Weighted clusters for the SU(4) Heisenberg model on a five-coordinated tetragonal net, J = (1, 1, 1)

SU(4) spins, each with four colours, sit on an infinite five-coordinated tetragonal net. Its 3D cell has eight sites (A1 to A8), and A6(−1,0,0) is A6 shifted by (−1,0,0) cells. Each cell's 20 bonds form three symmetry classes:
class 1, J₁ = 1: A1–A5, A2–A6(−1,0,0), A3–A7(0,−1,0), A4–A8 (making dimers)
class 2, J₂ = 1: A1–A2, A1–A2(0,1,0), A3–A4, A3–A4(1,0,0), A5–A6, A5–A6(0,1,0), A7–A8, A7–A8(1,0,0) (making chains)
class 3, J₃ = 1: A1–A4(0,1,−1), A1–A8(0,0,−1), A2–A3, A2–A7, A3–A6, A4–A5(−1,−1,1), A5–A8(1,0,−1), A6–A7 (making squares)
H = Σ J Pᵢⱼ counts each bond once. Pᵢⱼ swaps two sites' colours. Bound the ground-state energy per site, e.

Bounds are rounded outwards (lower ones down, upper ones up), and a tiny safety margin can shift even round values. Unless stated otherwise, gaps and percentages come from the printed numbers.

Let p₁, p₂, p₃ be the means of ⟨P⟩ over each class. Then e = 0.5 p₁ + p₂ + p₃. The contents of Young diagrams with at most four rows show p₁ + 2p₂ + 2p₃ ≥ −3 on a five-arm star (A1, A2, A5, A2(0,1,0), A8(0,0,−1), A4(0,1,−1)). Multiplying by 0.5 gives e ≥ −1.5000.

Any state bounds e from above. These repeat a unit along the given cell vectors, perhaps with commuting or disjoint gates on top, so that interval arithmetic can evaluate them on the infinite lattice.
optimized unit | repeated by | e ≤
eight unentangled spins | (1,0,0) (0,1,0) (0,0,1) | 10⁻⁶
two 8-site clusters | (1,0,0) (0,1,0) (0,0,2) | −0.5835
one 8-site cluster joined by four 2-site gates | (1,0,0) (0,1,0) (0,0,1) | −0.7118

For Anderson's cluster bound, spread one cell's total couplings, 4 for p₁, 8 for p₂ and 8 for p₃, over the matching terms in a cluster, to make an operator W. Averaged over its symmetry copies, ⟨W⟩ = 8e in the ground state, so e ≥ λ/8 for its lowest eigenvalue λ. The weights can be tuned, and other terms added with weights that cancel over equivalent places, since neither changes that average. These are four of 20 clusters tried with tuned weights, each the best trade-off of bound and simplicity in its size range, except II, picked as a weaker contrast:
I, A1 with its five neighbours and one further site: A1, A5, A8(0,0,−1), A4(0,1,−1), A5(−1,0,0), A2, A2(0,1,0)
II, a class-1 bond with four of its eight neighbours and one further site: A1, A5, A8(1,0,−1), A4(1,1,−1), A1(1,0,0), A2, A2(0,1,0)
III, A1 with its five neighbours and three further sites: A1, A5, A8(0,0,−1), A4(0,1,−1), A5(−1,0,0), A2, A2(0,1,0), A6(−1,0,0), A6(−1,1,0)
IV, a class-3 bond with its eight neighbours: A1, A4(0,1,−1), A5(−1,0,0), A8(0,0,−1), A2(0,1,0), A3(0,1,−1), A5, A8(0,1,−1), A2, A3(−1,1,−1)

The table has certified lower bounds on e, with the number of free weights in brackets. The gap is from a row's best bound to the best trial state's energy, relative to 1.3368, that state's depth below the infinite-temperature energy 0.625.
cluster | sites | bonds by class | equal weights | tuned weights | added pair terms | added three-site terms | gap | seconds
I | 7 | 1+2+4 | −1.9148 | −1.5001 (1) | −1.5001 (3) | −1.5001 (5) | 59% | 0.5
II | 7 | 1+2+4 | −2.0654 | −2.0232 (1) | −1.9783 (2) | −1.9783 (4) | 95% | 0.5
III | 9 | 3+4+4 | −1.5396 | −1.4725 (3) | −1.4641 (9) | not run | 56% | 0.9
IV | 10 | 2+4+4 | −1.6893 | −1.4959 (3) | −1.3738 (10) | not run | 50% | 6
On IV, tuned weights close 20% of the gap from −1.6893 and added pair terms 12%.

Number the sites of III from 1 to 9. Each row's terms share its weight evenly.
for | terms | equal weight | mean in a ground state of that W | tuned weight
p₁ | 1–2 | 4/3 | −0.884 | 3
p₁ | 6–8, 7–9 | 8/3 | −0.681 | 1
p₂ | 1–6, 1–7 | 4 | −0.424 | 7.6
p₂ | 5–8, 5–9 | 4 | −0.618 | 0.4
p₃ | 1–3, 1–4 | 4 | −0.552 | 7.1
p₃ | 3–5, 4–5 | 4 | −0.737 | 0.9
Equal weights let p₂ be −0.618 on 5–8 but −0.424 on the equivalent 1–6. Tuning gives these two terms the weights 0.20 and 3.8, and both means become −0.729 in a mixture of the tuned W's lowest states. For the Young diagrams [3,2,2,2], [4,2,2,1], [3,3,2,1], [4,3,1,1], [5,2,1,1], W's lowest levels are −11.7812, −11.6629, −11.6417, −11.4870, −11.3113, and no other sector goes below the least of them. With these rounded weights, interval Cholesky factorization proves W ≥ −11.7813, so e ≥ −1.4727. The table's −1.4725 comes from a separate certificate, with the weights tuned to seven decimals.

That optimum still tells apart operators that the lattice makes equivalent. Added terms equalize the sets (a) and (b) in turn, each the best of up to four tried, using three of the six further free weights.
set | added terms | mean just before its turn | weight
(a) | P on 1–8, 1–9 | 0.349 | 0.57
(a) | P on 2–6, 2–7 | −0.046 | −0.14
(a) | P on 5–6, 5–7 | 0.247 | −0.43
(b) | P on 6–7 | −0.735 | −0.07
(b) | P on 8–9 | −0.662 | 0.07
The six earlier weights are now 2.94, 1.06, 7.68, 0.32, 6.79, 1.21. With this rounding, W ≥ −11.7237, so e ≥ −1.4655, a gain of 0.0072. With unrounded weights, the two steps bring 95% and 5% of the gain. The table's −1.4641 comes from a separate certificate, with all nine free weights tuned to seven decimals.

The best lower bound is the table's entry for IV with added pair terms, whose certificate isn't printed. So −1.3738 ≤ e ≤ −0.7118, which is 0.7118 to 1.3738 below the unentangled state's 0.
uncertified mean | optimum of cluster IV | best trial state | difference × coefficient in e
p₁ | −0.6056 | −0.2473 | 0.1792
p₂ | −0.6786 | −0.0720 | 0.6066
p₃ | −0.3923 | −0.5162 | −0.1239
The last column adds up to 0.6619, which differs from cluster IV's gap of 0.6620 owing to rounding.

Retuning cluster I, without added terms, at other values of J₂ gives these bounds, beside its uncertified means:
J₂ | e ≥ | p₁ | p₂ | p₃
0.25 | −1.2056 | −0.94 | −0.15 | −0.70
0.5 | −1.2760 | −0.97 | −0.37 | −0.60
0.75 | −1.3808 | −0.99 | −0.45 | −0.55
1.25 | −1.7501 | −0.33 | −1.00 | −0.33
1.5 | −2.0001 | −0.33 | −1.00 | −0.33
2 | −2.5001 | −0.33 | −1.00 | −0.33
Used as a trial state at another J₂, the original ground state has energy e + (p₂)(J₂ − 1), which can't be below that row's bound. Since e ≤ −0.7118, J₂ = 0.25 gives p₂ ≤ (−1.2056 + 0.7118)/(−0.75) ≤ 0.659.